Masses 1, 2, 4 and 5 with charges 2, 1, 2 and 1 in a 3D trap, at coupling 0.2

In the 3D continuum (ħ = 1), with no exchange symmetry imposed,
H = p₁²/2 + p₂²/4 + p₃²/8 + p₄²/10 + r₁² + r₂²/2 + r₃² + r₄²/2 + 0.4/r₁₂ + 0.8/r₁₃ + 0.4/r₁₄ + 0.4/r₂₃ + 0.2/r₂₄ + 0.4/r₃₄.
Bound the lowest energy E.

Final and intermediate bounds are rounded outwards (lower ones down, upper ones up), with their coefficients rounded in the safe direction. Gaps come from the printed bounds.

1. No repulsion. Dropping the positive repulsion leaves independent oscillators, so E ≥ (3/2)(√2 + √2/2 + √2/2 + √5/5) ≥ 4.913.

2. Tangents. By convexity in r², g/r ≥ 3g/(2d) − gr²/(2d³):
d = 1.6: 0.4/r₁₂ ≥ 0.375 − 0.098r₁₂²/2
d = 1.4: 0.8/r₁₃ ≥ 0.8571 − 0.292r₁₃²/2
d = 1.5: 0.4/r₁₄ ≥ 0.4 − 0.119r₁₄²/2
d = 1.4: 0.4/r₂₃ ≥ 0.4285 − 0.146r₂₃²/2
d = 1.5: 0.2/r₂₄ ≥ 0.2 − 0.060r₂₄²/2
d = 1.3: 0.4/r₃₄ ≥ 0.4615 − 0.183r₃₄²/2
The potential is then at least 2.7221 + Σ Kᵢⱼrᵢ·rⱼ/2, with K = [1.491, 0.098, 0.292, 0.119; 0.098, 0.696, 0.146, 0.06; 0.292, 0.146, 1.379, 0.183; 0.119, 0.06, 0.183, 0.638].

3. A sum of squares. For symmetric B and the mass matrix M, Σ ‖(∇ⱼ + (Br)ⱼ)ψ‖²/(2mⱼ) ≥ 0 says that the kinetic energy plus r·BM⁻¹Br/2 is at least (3/2)Σ Bᵢᵢ/mᵢ. B = [1.21, 0.05, 0.16, 0.07; 0.05, 1.16, 0.12, 0.05; 0.16, 0.12, 2.31, 0.18; 0.07, 0.05, 0.18, 1.75] leaves
K − BM⁻¹B = [0.01827, 0.003, 0.00048, 0.00135; 0.003, 0.0166, −0.0027, 0.0046; 0.00048, −0.0027, 0.005695, 0.00185; 0.00135, 0.0046, 0.00185, 0.01125],
which is diagonally dominant, hence nonnegative. Dropping it, E ≥ 2.7221 + (3/2)(1.21 + 1.16/2 + 2.31/4 + 1.75/5) ≥ 6.798.

4. A Gaussian trial state. In exp(−r·Cr/20), ⟨pᵢ²⟩ = 0.15Cᵢᵢ, and each Cartesian component has the covariance 5C⁻¹. A component of rᵢⱼ has the variance σ² = 5(C⁻¹ᵢᵢ + C⁻¹ⱼⱼ − 2C⁻¹ᵢⱼ), and ⟨1/rᵢⱼ⟩ = √(2/π)/σ. Take C = [12, 1, 2, 1; 1, 11, 1, 1; 2, 1, 22, 2; 1, 1, 2, 16], whose leading minors are 12, 131, 2830, 44419, with C⁻¹ = [3794, −300, −315, −179; −300, 4098, −139, −220; −315, −139, 2075, −231; −179, −220, −231, 2830]/44419.
Kinetic energy: 0.075(12 + 11/2 + 22/4 + 16/5) = 1.965
Trap: (15/2)(2·3794 + 4098 + 2·2075 + 2830)/44419 ≤ 3.1517
Repulsion: √(17767.6/π)·(0.4/√8492 + 0.8/√6499 + 0.4/√6982 + 0.4/√6451 + 0.2/√7368 + 0.4/√5367) ≤ 2.3931
So E ≤ 1.965 + 3.1517 + 2.3931 ≤ 7.510.

Result: 6.798 ≤ E ≤ 7.510. The gap is 27.4% of the trial energy's rise above step 1, 2.597.

Second case. With no exchange symmetry imposed,
H = p₁²/2 + p₂²/4 + p₃²/8 + p₄²/10 + r₁² + r₂²/2 + r₃² + r₄²/2 + 1/r₁₂ + 2/r₁₃ + 1/r₁₄ + 1/r₂₃ + 0.5/r₂₄ + 1/r₃₄.

1. No repulsion. As in the last case.

2. Tangents. By convexity in r², g/r ≥ 3g/(2d) − gr²/(2d³):
d = 1.8: 1/r₁₂ ≥ 0.8333 − 0.172r₁₂²/2
d = 1.6: 2/r₁₃ ≥ 1.875 − 0.489r₁₃²/2
d = 1.7: 1/r₁₄ ≥ 0.8823 − 0.204r₁₄²/2
d = 1.6: 1/r₂₃ ≥ 0.9375 − 0.245r₂₃²/2
d = 2: 0.5/r₂₄ ≥ 0.375 − 0.063r₂₄²/2
d = 1.5: 1/r₃₄ ≥ 1 − 0.297r₃₄²/2
The potential is then at least 5.9031 + Σ Kᵢⱼrᵢ·rⱼ/2, with K = [1.135, 0.172, 0.489, 0.204; 0.172, 0.52, 0.245, 0.063; 0.489, 0.245, 0.969, 0.297; 0.204, 0.063, 0.297, 0.436].

3. A sum of squares. B = [1.04, 0.1, 0.31, 0.13; 0.1, 0.99, 0.22, 0.04; 0.31, 0.22, 1.8, 0.35; 0.13, 0.04, 0.35, 1.37] leaves
K − BM⁻¹B = [0.020995, 0.00041, 0.007, 0.004055; 0.00041, 0.00753, 0.0033, −0.00001; 0.007, 0.0033, 0.0142, −0.0011; 0.004055, −0.00001, −0.0011, 0.012295],
which is diagonally dominant, hence nonnegative. Dropping it, E ≥ 5.9031 + (3/2)(1.04 + 0.99/2 + 1.8/4 + 1.37/5) ≥ 9.291.

4. A Gaussian trial state. Take C = [10, 1, 3, 2; 1, 9, 2, 1; 3, 2, 18, 3; 2, 1, 3, 12], whose leading minors are 10, 89, 1493, 16762, with C⁻¹ = [1809, −120, −250, −229; −120, 1926, −178, −96; −250, −178, 1026, −200; −229, −96, −200, 1493]/16762.
Kinetic energy: 0.075(10 + 9/2 + 18/4 + 12/5) = 1.605
Trap: (15/2)(2·1809 + 1926 + 2·1026 + 1493)/16762 ≤ 4.0668
Repulsion: √(6704.8/π)·(1/√3975 + 2/√3335 + 1/√3760 + 1/√3308 + 0.5/√3611 + 1/√2919) ≤ 5.1288
So E ≤ 1.605 + 4.0668 + 5.1288 ≤ 10.801.

Result: 9.291 ≤ E ≤ 10.801. The gap is 25.6% of the trial energy's rise above step 1, 5.888.

Third case. With no exchange symmetry imposed,
H = p₁²/2 + p₂²/4 + p₃²/8 + p₄²/10 + r₁² + r₂²/2 + r₃² + r₄²/2 + 2/r₁₂ + 4/r₁₃ + 2/r₁₄ + 2/r₂₃ + 1/r₂₄ + 2/r₃₄.

1. No repulsion. Dropping the positive repulsion leaves independent oscillators, so E ≥ (3/2)(√2 + √2/2 + √2/2 + √5/5) ≥ 4.91.

2. Tangents. By convexity in r², g/r ≥ 3g/(2d) − gr²/(2d³):
d = 2: 2/r₁₂ ≥ 1.5 − 0.25r₁₂²/2
d = 2: 4/r₁₃ ≥ 3 − 0.5r₁₃²/2
d = 2: 2/r₁₄ ≥ 1.5 − 0.25r₁₄²/2
d = 2: 2/r₂₃ ≥ 1.5 − 0.25r₂₃²/2
d = 2: 1/r₂₄ ≥ 0.75 − 0.125r₂₄²/2
d = 1.9: 2/r₃₄ ≥ 1.578 − 0.292r₃₄²/2
The potential is then at least 9.828 + Σ Kᵢⱼrᵢ·rⱼ/2, with K = [1, 0.25, 0.5, 0.25; 0.25, 0.375, 0.25, 0.125; 0.5, 0.25, 0.958, 0.292; 0.25, 0.125, 0.292, 0.333].

3. A sum of squares. B = [0.97, 0.17, 0.33, 0.18; 0.17, 0.8, 0.22, 0.12; 0.33, 0.22, 1.78, 0.33; 0.18, 0.12, 0.33, 1.13] leaves
K − BM⁻¹B = [0.010945, −0.00537, 0.00247, −0.002705; −0.00537, 0.01112, 0.00008, 0.00113; 0.00247, 0.00008, 0.01102, −0.00203; −0.002705, 0.00113, −0.00203, 0.010795],
which is diagonally dominant, hence nonnegative. Dropping it, E ≥ 9.828 + (3/2)(0.97 + 0.8/2 + 1.78/4 + 1.13/5) ≥ 12.88.

4. A Gaussian trial state. Take C = [9, 2, 4, 2; 2, 7, 3, 1; 4, 3, 14, 4; 2, 1, 4, 9], whose leading minors are 9, 59, 681, 5287, with C⁻¹ = [699, −124, −152, −74; −124, 854, −147, −2; −152, −147, 502, −173; −74, −2, −173, 681]/5287.
Kinetic energy: 0.075(9 + 7/2 + 14/4 + 9/5) = 1.335
Trap: (15/2)(2·699 + 854 + 2·502 + 681)/5287 ≤ 5.585
Repulsion: √(2114.8/π)·(2/√1801 + 4/√1505 + 2/√1528 + 2/√1650 + 1/√1539 + 2/√1529) ≤ 8.492
So E ≤ 1.335 + 5.585 + 8.492 ≤ 15.42.

Result: 12.88 ≤ E ≤ 15.42. The gap is 24.2% of the trial energy's rise above step 1, 10.51.